Bounds on He₂H₃⁵⁺ (regular pentagon, R = 1.5 bohr) carried over from other molecules

Two electrons move in the continuum around fixed nuclei: He(1), H(1), He(2), H(2) and H(3) go round a regular pentagon of side R, where R = 1.5. In atomic units Ĥ = h₁ + h₂ + 1/r₁₂, with h = −∇²/2 − 2/r_He(1) − 1/r_H(1) − 2/r_He(2) − 1/r_H(2) − 1/r_H(3). Energies omit the nuclear repulsion, 1/1.5 + 4·2/1.5 + 2·1/2.427 + 2·2/2.427 + 4/2.427 ≈ 10.120. The point group is C2v, with He(1) at (0, 1.21, 0.28), H(1) at (0, 0, 1.16) and H(2) at (0, −0.75, −1.14) and the others placed by symmetry. How well do certified results for other charges and sizes bound the energy E of its lowest singlet and triplet, with no new integral?

Bounds are rounded outwards (lower ones down, upper ones up), with L/κ and its weighted sum rounded down and the cost of missing charge up. Percentages come from the printed numbers.

Let another molecule have the certified lower bound L, and fit on some of these centres when enlarged κ times. Scaling gives κT − ΣZ/r + 1/r₁₂ ≥ L/κ with its charges Z, where T is the kinetic energy. Averaging over equivalent placings shares those charges out. From a library of solved molecules of comparable charge and size, a linear program picks some, with weights w that use no more repulsion than Ĥ has (Σw ≤ 1), and leave a share t = 1 − Σwκ ≥ 0 of T. If charges totalling z are missing once w is rounded down, they and tT are bounded like a hydrogenic atom, which costs z²/t for singlets and 5z²/(8t) for triplets. Then E is at least Σ wL/κ less that cost. Each row names a molecule, its charges and the centres that it is put on, and κ is the first two centres' distance here over that in the molecule (rounded up if irrational). The linear program is run with molecules of up to two, four and then five centres, and a run is left out if it closes under a tenth of the remaining gap to the direct upper bound below.

singlets of diatomics | L | κ | Z at He(1) | Z at H(1) | Z at H(2) | L/κ | w
Li₂⁴⁺ (3, 3) on He(1), He(2) | −10.670 | 2.427051/3 ≈ 0.80902 | 3 | 0 | 0 | −13.189 | 0.5
Li₂⁴⁺ (3, 3) on H(1), H(2) | −10.670 | 2.427051/3 ≈ 0.80902 | 0 | 3 | 1.5 | −13.189 | 0.25
B₂⁸⁺ (5, 5) on He(1), H(2) | −32.327 | 2.427051/1.25 ≈ 1.94165 | 2.5 | 0 | 2.5 | −16.650 | 0.123
B₂⁸⁺ (5, 5) on He(1), H(2) | −29.508 | 2.427051/2 ≈ 1.21353 | 2.5 | 0 | 2.5 | −24.316 | 0.076
B₂⁸⁺ (5, 5) on H(1), H(2) | −29.508 | 2.427051/2 ≈ 1.21353 | 0 | 5 | 2.5 | −24.316 | 0.05
weighted sum |  | 0.99849273 | 1.9975 | 1 | 0.9975 | −15.0036 | 0.999

With z = 2·0.0025 + 2·0.0025 and t = 0.00150727, E ≥ −15.0036 − 0.0664 = −15.0700.

singlets of up to five centres | L | κ | Z at He(1) | Z at H(1) | Z at H(2) | L/κ | w
B₂⁸⁺ (5, 5) on He(1), He(2) | −32.327 | 2.427051/1.25 ≈ 1.94165 | 5 | 0 | 0 | −16.650 | 0.052
B₂⁸⁺ (5, 5) on He(1), He(2) | −34.558 | 2.427051/1 ≈ 2.42706 | 5 | 0 | 0 | −14.239 | 0.147
H₅³⁺ (1, 1, 1, 1, 1) on He(1), H(1), He(2), H(2), H(3) | −3.217 | 1.5/3 = 0.5 | 1 | 1 | 1 | −6.434 | 0.6
He₅⁸⁺ (2, 2, 2, 2, 2) on He(1), H(1), He(2), H(2), H(3) | −15.520 | 1.5/1.25 = 1.2 | 2 | 2 | 2 | −12.934 | 0.2
weighted sum |  | 0.99774362 | 1.995 | 1 | 1 | −9.4062 | 0.999

With z = 2·0.005 and t = 0.00225638, E ≥ −9.4062 − 0.0444 = −9.4506. From above, the library's best singlet trial function for this shape, that of H₅³⁺ (1, 1, 1, 1, 1) on He(1), H(1), He(2), H(2), H(3), with κ = 0.75, has T ≤ 1.081, 1/r₁₂ ≤ 0.455 and Σ1/r ≥ 1.180 at He(1)/H(1)/He(2)/H(2)/H(3), so E ≤ 1.081/0.75² + (0.455 − 7·1.180)/0.75 ≤ −8.484.

triplets of diatomics | L | κ | Z at He(1) | Z at H(1) | Z at H(2) | L/κ | w
Li₂⁴⁺ (3, 3) on He(1), He(2) | −10.670 | 2.427051/3 ≈ 0.80902 | 3 | 0 | 0 | −13.189 | 0.404
Li₂⁴⁺ (3, 3) on He(1), H(2) | −10.670 | 2.427051/3 ≈ 0.80902 | 1.5 | 0 | 1.5 | −13.189 | 0.381
B₂⁸⁺ (5, 5) on He(1), He(2) | −29.508 | 2.427051/2 ≈ 1.21353 | 5 | 0 | 0 | −24.316 | 0.042
B₂⁸⁺ (5, 5) on H(1), H(2) | −29.508 | 2.427051/2 ≈ 1.21353 | 0 | 5 | 2.5 | −24.316 | 0.028
CB⁹⁺ (6, 5) on H(1), H(2) | −38.546 | 2.427051/1.25 ≈ 1.94165 | 0 | 6 | 2.5 | −19.853 | 0.143
weighted sum |  | 0.99768375 | 1.9935 | 0.998 | 0.999 | −14.8945 | 0.998

With z = 2·0.0065 + 0.002 + 2·0.001 and t = 0.00231625, E ≥ −14.8945 − 0.0780 = −14.9725.

triplets of up to five centres | L | κ | Z at He(1) | Z at H(1) | Z at H(2) | L/κ | w
B₂⁸⁺ (5, 5) on He(1), He(2) | −32.235 | 2.427051/1.25 ≈ 1.94165 | 5 | 0 | 0 | −16.602 | 0.052
B₂⁸⁺ (5, 5) on He(1), He(2) | −34.001 | 2.427051/1 ≈ 2.42706 | 5 | 0 | 0 | −14.010 | 0.147
H₅³⁺ (1, 1, 1, 1, 1) on He(1), H(1), He(2), H(2), H(3) | −3.121 | 1.5/3 = 0.5 | 1 | 1 | 1 | −6.242 | 0.6
He₅⁸⁺ (2, 2, 2, 2, 2) on He(1), H(1), He(2), H(2), H(3) | −14.732 | 1.5/1.25 = 1.2 | 2 | 2 | 2 | −12.277 | 0.2
weighted sum |  | 0.99774362 | 1.995 | 1 | 1 | −9.1234 | 0.999

With z = 2·0.005 and t = 0.00225638, E ≥ −9.1234 − 0.0277 = −9.1511. From above, the library's best triplet trial function for this shape, that of HeH₄⁴⁺ (2, 1, 1, 1, 1) on He(1), H(1), He(2), H(2), H(3), with κ = 0.75, has T ≤ 2.716, 1/r₁₂ ≤ 0.391 and Σ1/r ≥ 2.410 at He(1), 1.038 at H(1)/H(3) and 1.083 at He(2)/H(2), so E ≤ 2.716/0.75² + (0.391 − 2·2.410 − 2·1.038 − 3·1.083)/0.75 ≤ −8.176.

Solving this system directly shows the losses. In brackets is each bound's distance from the direct upper bound, relative to the ionization energy (the ion's ground energy, from a separate trial function, less this level's upper bound: −4.852 + 9.018 = 4.166 for ¹A₁, −4.852 + 8.854 = 4.002 for ³B₂):

spin | direct enclosure | direct, without electron repulsion | carried lower bounds | carried upper bound
singlet | [−9.018467, −9.018340] | −9.710 (17%) | −15.0700 (145%), −9.4506 (10%) | −8.484 (13%)
triplet | [−8.8550328, −8.8549979] | −9.335 (12%) | −14.9725 (153%), −9.1511 (7.4%) | −8.176 (17%)